Completing the square for a three-term power-law potential in three dimensions

(a) A particle in three dimensions has H = −∇² + V with V = r⁴/2 − 4r + 8/r² (ħ²/2m = 1). E₀ is its lowest energy with angular momentum ℓ = 3. Bound E₀ from below by factorizing H, and from above by a trial state.
(b) As in (a), with V = 2r⁴ − 4r + 8/r².
(c) As in (a), with V = 9r⁴ − 4r + 8/r².

Bounds are rounded outwards (lower ones down, upper ones up). Gaps, and the percentages by which bounds miss, come from the rounded numbers as printed.

(a) Writing ψ = r³Yf(r), with Y a spherical harmonic, makes f a radial function in 9 dimensions, with ∇²f = f″ + 8f′/r and weight r⁸.

For real W(r), integrating ‖f′ + Wf‖² by parts gives H = A†A + U, with A = d/dr + W and U = V + div W − W², where div W = W′ + 8W/r (it is enough to treat f that vanish near r = 0). As A†A ≥ 0, E₀ ≥ inf U, and a number lies under U if the difference can be written with no negative term.

With W = ar², U = (1/2 − a²)r⁴ + (10a − 4)r + 8/r², and inf U is largest near a = 0.707. For W = 7r²/10,
  div W = 7r and W² = 49r⁴/100
  U = r⁴/100 + 3r + 8/r²
  r²(U − 95/12) = r⁶/100 + 3r³ − 95r²/12 + 8 = r(r − 5/3)²(r³/100 + r²/30 + r/12 + 86/27) + (200/81)(r − 9/5)² + 10r/243 ≥ 0
so E₀ ≥ 95/12 > 7.91.

Upper bound. The mean energy of any trial state is at least E₀. The state f = r e^(−a²r²/2) has ⟨rⁿ⁺²⟩/⟨rⁿ⟩ = (n + 11)/(2a²) and ⟨r⟩ = 256/(63√π·a), and kinetic energy 67a²/18. So ⟨H⟩ = 67a²/18 + 143/(8a⁴) − 1024/(63√π·a) + 16a²/9, which has a minimum near a = 1.29, and a = 4/3 gives E₀ ≤ 536/81 + 11583/2048 − 256/(21√π) + 256/81 < 8.56.

So 7.91 ≤ E₀ ≤ 8.56, a gap of 7.8% of the height above the bottom of the well. Numerically (uncertified) E₀ ≈ 8.339. On the same scale the lower bound misses it by 5.1%, and the upper by 2.7%. In the numerical state, ⟨A†A⟩ makes up 5% of E₀ − 95/12 and ⟨U − 95/12⟩ the other 95%.

(b) With W = ar², U = (2 − a²)r⁴ + (10a − 4)r + 8/r², and inf U is largest near a = 1.41. For W = 7r²/5,
  div W = 14r and W² = 49r⁴/25
  U = r⁴/25 + 10r + 8/r²
  r²(U − 281/16) = r⁶/25 + 10r³ − 281r²/16 + 8 = (r − 7/6)²(r⁴/25 + 7r³/75 + 49r²/300 + 13843r/1350 + 9139/1620) + (1/2)(r − 4/5)² + 101r/16200 + 433/291600 ≥ 0
so E₀ ≥ 281/16 > 17.56.

With W = br + a, U = 2r⁴ − b²r² − (2ab + 4)r + 9b − a² + 8a/r + 8/r², and inf U is largest near a = −2.93 and b = 4.22. For W = 21r/5 − 29/10,
  div W = 189/5 − 116/(5r) and W² = 441r²/25 − 609r/25 + 841/100
  U = 2r⁴ − 441r²/25 + 509r/25 + 2939/100 − 116/(5r) + 8/r²
  r²(U − 553/30) = 2r⁶ − 441r⁴/25 + 509r³/25 + 3287r²/300 − 116r/5 + 8 = (r − 3/2)²[r(r − 2/3)²(2r + 26/3) + (2809/450)(r − 40/53)² + 64r²/225] + 7r³/675 + r²/200 ≥ 0
so E₀ ≥ 553/30 > 18.43.

Upper bound. The state f = r e^(−a²r²/2) has ⟨rⁿ⁺²⟩/⟨rⁿ⟩ = (n + 11)/(2a²) and ⟨r⟩ = 256/(63√π·a), and kinetic energy 67a²/18. So ⟨H⟩ = 67a²/18 + 143/(2a⁴) − 1024/(63√π·a) + 16a²/9, which has a minimum near a = 1.67, and a = 5/3 gives E₀ ≤ 1675/162 + 11583/1250 − 1024/(105√π) + 400/81 < 19.05.

So 18.43 ≤ E₀ ≤ 19.05, a gap of 4.4% of the height above the bottom of the well (14.0). Numerically (uncertified) E₀ ≈ 18.860. On the same scale the lower bounds 17.56 and 18.43 miss it by 9.3% and 3.1%, and the upper by 1.4%. In the numerical state, and for the last W, ⟨A†A⟩ makes up 7% of E₀ − 553/30 and ⟨U − 553/30⟩ the other 93%.

(c) With W = ar², U = (9 − a²)r⁴ + (10a − 4)r + 8/r², and inf U is largest near a = 3.00. For W = 3r²,
  div W = 30r and W² = 9r⁴
  U = 26r + 8/r²
  r²(U − 33) = 26r³ − 33r² + 8 = 26r(r − 7/8)² + (25/2)(r − 4/5)² + 3r/32 ≥ 0
so E₀ ≥ 33.

With W = br + a, U = 9r⁴ − b²r² − (2ab + 4)r + 9b − a² + 8a/r + 8/r², and inf U is largest near a = −3.63 and b = 7.01. For W = 7r − 43/12,
  div W = 63 − 86/(3r) and W² = 49r² − 301r/6 + 1849/144
  U = 9r⁴ − 49r² + 277r/6 + 7223/144 − 86/(3r) + 8/r²
  r²(U − 2965/84) = 9r⁶ − 49r⁴ + 277r³/6 + 14981r²/1008 − 86r/3 + 8 = (r − 7/6)²[r(r − 1/2)²(9r + 30) + (31/2)(r − 37/62)² + 1817/5208] + 5/432 ≥ 0
so E₀ ≥ 2965/84 > 35.29.

Upper bound. The state f = r e^(−a²r²/2) has ⟨rⁿ⁺²⟩/⟨rⁿ⟩ = (n + 11)/(2a²) and ⟨r⟩ = 256/(63√π·a), and kinetic energy 67a²/18. So ⟨H⟩ = 67a²/18 + 1287/(4a⁴) − 1024/(63√π·a) + 16a²/9, which has a minimum near a = 2.18, and a = 11/5 gives E₀ ≤ 8107/450 + 73125/5324 − 5120/(693√π) + 1936/225 < 36.19.

So 35.29 ≤ E₀ ≤ 36.19, a gap of 3.8% of the height above the bottom of the well (23.8). Numerically (uncertified) E₀ ≈ 35.934. On the same scale the lower bounds 33.00 and 35.29 miss it by 12% and 2.7%, and the upper by 1.1%. In the numerical state, and for the last W, ⟨A†A⟩ makes up 5% of E₀ − 2965/84 and ⟨U − 2965/84⟩ the other 95%.